A particle in a polyomino of 14 squares

· A B · · ·
C D E F G H
I J K L · ·
M N · · · ·

A to N are unit squares. Bound the lowest eigenvalue λ of the continuum −∇² in the lettered region, with ψ = 0 on its walls. How is the kinetic energy shared between the directions?

Bounds, including the ranges in percent, are rounded outwards (lower ones down, upper ones up). Gaps and those ranges come from the printed bounds.

Enlarging the region lowers λ, so the enclosing 6×4 box gives λ ≥ π²(1/36 + 1/16) ≥ 0.8910. Rounding it into a disc of the same area 14 also lowers it (Faber–Krahn), so λ ≥ 2.4048²π/14 ≥ 1.297. Along a wall-to-wall chord of length ℓ, the kinetic energy is at least π²/ℓ² per unit probability. Summed over the axis-parallel chords through a point, 1/ℓ² is 1/36 + 1/16 = 13/144 in D; 1/16 + 1/16 = 1/8 in J; 1/36 + 1/9 = 5/36 in C and E; 1/16 + 1/9 = 25/144 in I and K; 1/36 + 1/4 = 5/18 in F; 1/16 + 1/4 = 5/16 in A, L and N; and no less in B, G, H and M. So λ ≥ 13π²/144 ≥ 0.8910.

The inscribed 4×2 rectangle CDEFIJKL gives λ ≤ 5π²/16 ≤ 3.085. A better trial state mixes the normalized ground states of three rectangles, each extended by zero: u₁ on CDEFIJKL (4×2, level 3.085), u₂ on ABDEJK (2×3, level 3.565) and u₃ on CDIJMN (2×3, level 3.565). Where they overlap, (∫uᵢuⱼ, ∫∇uᵢ·∇uⱼ) is (0.687, 1.18) for u₁u₂; (0.486, 0.834) for u₁u₃; (0.193, −0.458) for u₂u₃. These are rounded to the safe side, and ψ = 9u₁ + 10u₂ + 9u₃ has ∫ψ² ≥ 499.132 and ∫|∇ψ|² ≤ 1160.218, so λ ≤ 2.325.

Hersch's method gives each shared edge its own number p, and adds p∫ψ² over that edge to the energy on one side and −p∫ψ² on the other, which changes nothing in total. Each square then separates into intervals with these Robin coefficients at their ends (∞ at walls), and λ is at least the lowest square's level. The table gives each interval's two coefficients and its ground state, with rounded constants and coordinates measured within the square, and adds up the exact levels, each rounded down.

square | x ends: ground state | y ends: ground state | level ≥
A | (∞, 0.05): sin(1.60x) | (−1.22, ∞): sinh(0.831(1−y)) | 2.566 − 0.690 = 1.876
B | (−0.05, ∞): sin(1.54(1−x)) | (−1.16, ∞): sinh(0.704(1−y)) | 2.366 − 0.496 = 1.870
C | (∞, −1.14): sinh(0.657x) | (−0.08, ∞): sin(1.52(1−y)) | −0.432 + 2.304 = 1.872
D | (1.14, 0.09): cos(0.963x − 0.87) | (0.07, 1.22): cos(0.971y − 0.072) | 0.926 + 0.942 = 1.868
E | (−0.09, 1.33): sin(0.883(1−x) + 0.59) | (0.22, 1.16): cos(1.05y − 0.21) | 0.779 + 1.092 = 1.871
F | (−1.33, 2.82): sinh(1.25(1−x) + 0.48) | (0.54, ∞): sin(1.85(1−y)) | −1.558 + 3.438 = 1.880
G | (−2.82, 2.84): sinh(2.82(1−x) + 2.8) | (∞, ∞): sin(πy) | −7.952 + 9.869 = 1.917
H | (−2.84, ∞): sinh(2.82(1−x)) | (∞, ∞): sin(πy) | −7.952 + 9.869 = 1.917
I | (∞, −0.58): sin(1.08x) | (0.79, 0.08): cos(0.846y − 0.75) | 1.159 + 0.715 = 1.874
J | (0.58, 0.52): cos(1.00x − 0.52) | (1.47, −0.07): sin(0.931y + 0.56) | 1.005 + 0.866 = 1.871
K | (−0.52, 0.78): sinh(0.366(1−x) + 0.51) | (∞, −0.22): sin(1.42y) | −0.135 + 2.007 = 1.872
L | (−0.78, ∞): sin(0.795(1−x)) | (∞, −0.54): sin(1.12y) | 0.631 + 1.259 = 1.890
M | (∞, −0.53): sin(1.13x) | (∞, −0.79): sin(0.777y) | 1.284 + 0.604 = 1.888
N | (0.53, ∞): sin(1.85(1−x)) | (∞, −1.47): sinh(1.24y) | 3.421 − 1.550 = 1.871

Hence λ ≥ 1.868, set by D. Subdividing tightens this. Each row below uses the optimal p on its grid for the lower bound, and Rayleigh–Ritz with piecewise biquadratic functions for the upper one. Graded parts grow as 1:3:5:… from both ends.

parts per side | numbers p | functions | lower | upper | gap/upper | time
1 | 18 | 37 | 1.872 | 2.065 | 9.3% | 10 ms
2 equal | 92 | 185 | 1.944 | 2.045 | 4.9% | 20 ms
4 equal | 408 | 817 | 1.989 | 2.037 | 2.4% | 0.2 s
8 equal | 1712 | 3425 | 2.012 | 2.033 | 1.0% | 0.2 s
8 graded | 1712 | 3425 | 2.020 | 2.032 | 0.59% | 0.2 s
16 graded | 7008 | 14017 | 2.0277 | 2.0309 | 0.16% | 1.0 s

The certificate's 1.868 closes 78% of the gap between Faber–Krahn's 1.297 and the upper bound 2.0309.

Let T be the ground state's kinetic energy along the x axis. Multiplying that term by t is the same as dividing lengths along the axis by √t, and the new level is at most 2.0309 + (t − 1)T.

t | lower | upper | hence
0.25 | 1.2089 | 1.2120 | T ≤ 1.10
0.64 | 1.6741 | 1.6786 | T ≤ 0.992
0.81 | 1.8465 | 1.8515 | T ≤ 0.971
1.21 | 2.2105 | 2.2163 | T ≥ 0.855
1.44 | 2.4009 | 2.4071 | T ≥ 0.840
4 | 4.1117 | 4.1209 | T ≥ 0.693

With 2.0277 ≤ λ ≤ 2.0309, T is 42% to 48% of λ along x (the best trial state has 44.9%).